Temple's bound by hand for the lowest S level of charges −2, −1, +9 with masses 3, 2, 20

Particles 1, 2 and 3 have charges −2, −1, +9 and masses 3, 2, 20, and move in continuous space. With ħ = 1,
H = p₁²/6 + p₂²/4 + p₃²/40 − 18/r₁ − 9/r₂ + 2/r₁₂,
where r₁ and r₂ are measured from particle 3 and p₃ = −p₁ − p₂.
The S sector has L = 0 and even parity. Its continuum starts at E∞ = −422.60869565…, the 1s energy of the pair (1, 3), whose reduced mass is about 2.609. Enclose its lowest level E₁ with a single exponential, relative to the binding energy B = E∞ − E₁.

Bounds are rounded outwards (lower ones down, upper ones up). Gaps and the final percentages come from the printed numbers.

Removing the recoil. Particle 3's kinetic energy and a share of particle 1's attraction form a hydrogenic problem, so p₃²/40 − 2.35/r₁ ≥ −20 × 2.35²/2. That leaves an atom with a fixed centre:
H ≥ H′ = p₁²/6 + p₂²/4 − 15.65/r₁ − 9/r₂ + 2/r₁₂ − 55.225

The next level. Removing the positive term 2/r₁₂ lowers the first levels to −503.6087… (1s1s), −442.8587… (1s2s) and −431.6087… (1s3s). On 1s1s and 1s2s, r₁₂ has the matrix D ≈ [0.09065, −0.02962; −0.02962, 0.3353], and by Cauchy–Schwarz 1/r₁₂ is at least the operator that is D⁻¹ on them and 0 elsewhere (Bazley's projection). Adding 2D⁻¹ to their energies gives [−480.8901, 2.0069; 2.0069, −436.7166], with eigenvalues −480.98 and −436.63. 1s3s and the higher states stay put, so, rounding down, E₂ ≥ −436.7. With no level in between, (H − E₁)(H + 436.7) ≥ 0, which is Temple's E₁ ≥ ⟨H⟩ − σ²/(−436.7 − ⟨H⟩) for a state with ⟨H⟩ < −436.7 and variance σ².

An uncorrelated function. Take φ = exp(−47r₁ − 14r₂), with θᵢ the angle at particle i:
Hφ/φ = −11455/24 + 1/(60r₁) − 1.3/r₂ + 2/r₁₂ − 32.9 cos θ₃.
Here ⟨1/r₁⟩ = 47, ⟨1/r₂⟩ = 14, ⟨1/r₁₂⟩ ≈ 12.6944 and ⟨cos θ₃⟩ = 0, so ⟨H⟩ ≈ −477.2917 + 0.7833 − 18.2000 + 25.3888 = −469.3196, which rounds up to −469.31. Also ⟨1/r₁₂²⟩ ≈ 291.278, ⟨1/r₁²⟩ = 4418, ⟨1/(r₁r₁₂)⟩ ≈ 623.340, ⟨1/r₂²⟩ = 392, ⟨1/(r₂r₁₂)⟩ = 994896/3721, ⟨cos² θ₃⟩ = 1/3 and ⟨cos θ₃/r₁₂⟩ ≈ 1.90749. The covariances of 1/r₁, 1/r₂, 1/r₁₂ and cos θ₃ are
[2209, 0, 26.70, 0; 0, 196.0, 89.65, 0; 26.70, 89.65, 130.1, 1.907; 0, 0, 1.907, 0.3333].
Weighted by the coefficients in Hφ/φ, the diagonal gives 0.61 + 331.24 + 520.40 + 360.77 and the cross terms −715.36, so σ² ≈ 497.7. Subtracting 497.7/32.61 gives −484.58 ≤ E₁ ≤ −469.31.

A correlated function. Take φ = exp(−47r₁ − 14r₂ − 0.05r₁₂):
Hφ/φ ≈ −477.293 + 1/(60r₁) − 1.3/r₂ + 49/(24r₁₂) − (47/60) cos θ₁ − 0.35 cos θ₂ − 32.9 cos θ₃.
Here ⟨1/r₁⟩ ≈ 47.013, ⟨1/r₂⟩ ≈ 14.045, ⟨1/r₁₂⟩ ≈ 12.738, ⟨cos θ₁⟩ ≈ 0.26995, ⟨cos θ₂⟩ ≈ 0.90627 and ⟨cos θ₃⟩ ≈ 9.6412e-4, so ⟨H⟩ ≈ −477.293 + 0.784 − 18.259 + 26.007 − 0.211 − 0.317 − 0.032 = −469.321, which rounds up to −469.32. The covariances of 1/r₁, 1/r₂, 1/r₁₂, cos θ₁, cos θ₂ and cos θ₃ are
[2209.9, 0.095840, 26.835, −3.9366, 1.9168, −0.014059; 0.095840, 197.13, 90.090, 1.9168, −1.4491, −0.0015415; 26.835, 90.090, 131.05, −0.33193, −1.1143, 1.9168; −3.9366, 1.9168, −0.33193, 0.31234, −0.023709, −0.28119; 1.9168, −1.4491, −1.1143, −0.023709, 0.041792, −0.030831; −0.014059, −0.0015415, 1.9168, −0.28119, −0.030831, 0.33338].
Weighted by the coefficients in Hφ/φ, the diagonal gives 0.6 + 333.1 + 546.3 + 0.2 + 0.005 + 360.9 and the cross terms −743.9, so σ² ≈ 497.2. Subtracting 497.2/32.62 gives −484.57 ≤ E₁ ≤ −469.32.

For scale, a separate calculation with 91 Hylleraas terms gives −469.7440 ≤ E₁ ≤ −469.7416, whose upper end gives B ≈ 47.1. These are several choices of exp(−αr₁ − βr₂ + γr₁₂), some tuned on a coarse grid:
choice | α, β, γ | E₁ ≤ | σ² | E₁ ≥ | gap/B
hydrogenic | 46.9565…, 16.3636…, 0 | −467.32 | 793 | −493.22 | 0.55
tuned for ⟨H⟩ at γ = 0 | 47, 13.5, 0 | −469.37 | 513 | −485.08 | 0.33
tuned for Temple at γ = 0 | 47, 14, 0 | −469.31 | 497.7 | −484.58 | 0.32
tuned for ⟨H⟩ | 46.5, 13, −0.65 | −469.49 | 623.9 | −488.52 | 0.40
tuned for Temple | 47, 14, −0.05 | −469.32 | 497.2 | −484.57 | 0.32
exact cusps | 46.9565…, 16.3636…, 2.4 | −467.20 | 1737 | −524.2 | 1.2

One more term, ψ = (1 + t f) exp(−47r₁ − 14r₂ − 0.05r₁₂), with t chosen for the lower bound:
f | t | E₁ ≤ | σ² | E₁ ≥ | gap/B
r₁₂² | −3.1 | −469.09 | 423 | −482.15 | 0.28
r₁r₂ cos θ₃ | 9.1 | −469.55 | 334.7 | −479.74 | 0.22
r₂² | 22 | −466.64 | 407 | −480.24 | 0.29
The table leaves out f = r₁₂, (r₁ − r₂)², r₁r₂, r₁, r₂ and (r₁₂ − r₂), each of which removes under 3% of the lower bound's error. For f = r₁r₂ cos θ₃, in Lehmann's form, E₁ ≥ −436.7 + ‖(H + 436.7)ψ‖²/⟨ψ|H + 436.7|ψ⟩ ≈ −436.7 − (1561 − 32.25t + 1.775t²)/(32.62 + 0.05529t − 0.003049t²), which at t = 9.1 is at least −479.74.

Measured from −469.7416, that function's upper bound is 0.41% of B higher and its lower bound 21% lower, against 72% without repulsion. Bazley's small matrix itself gives E₁ ≥ −481.0, which is 24% lower.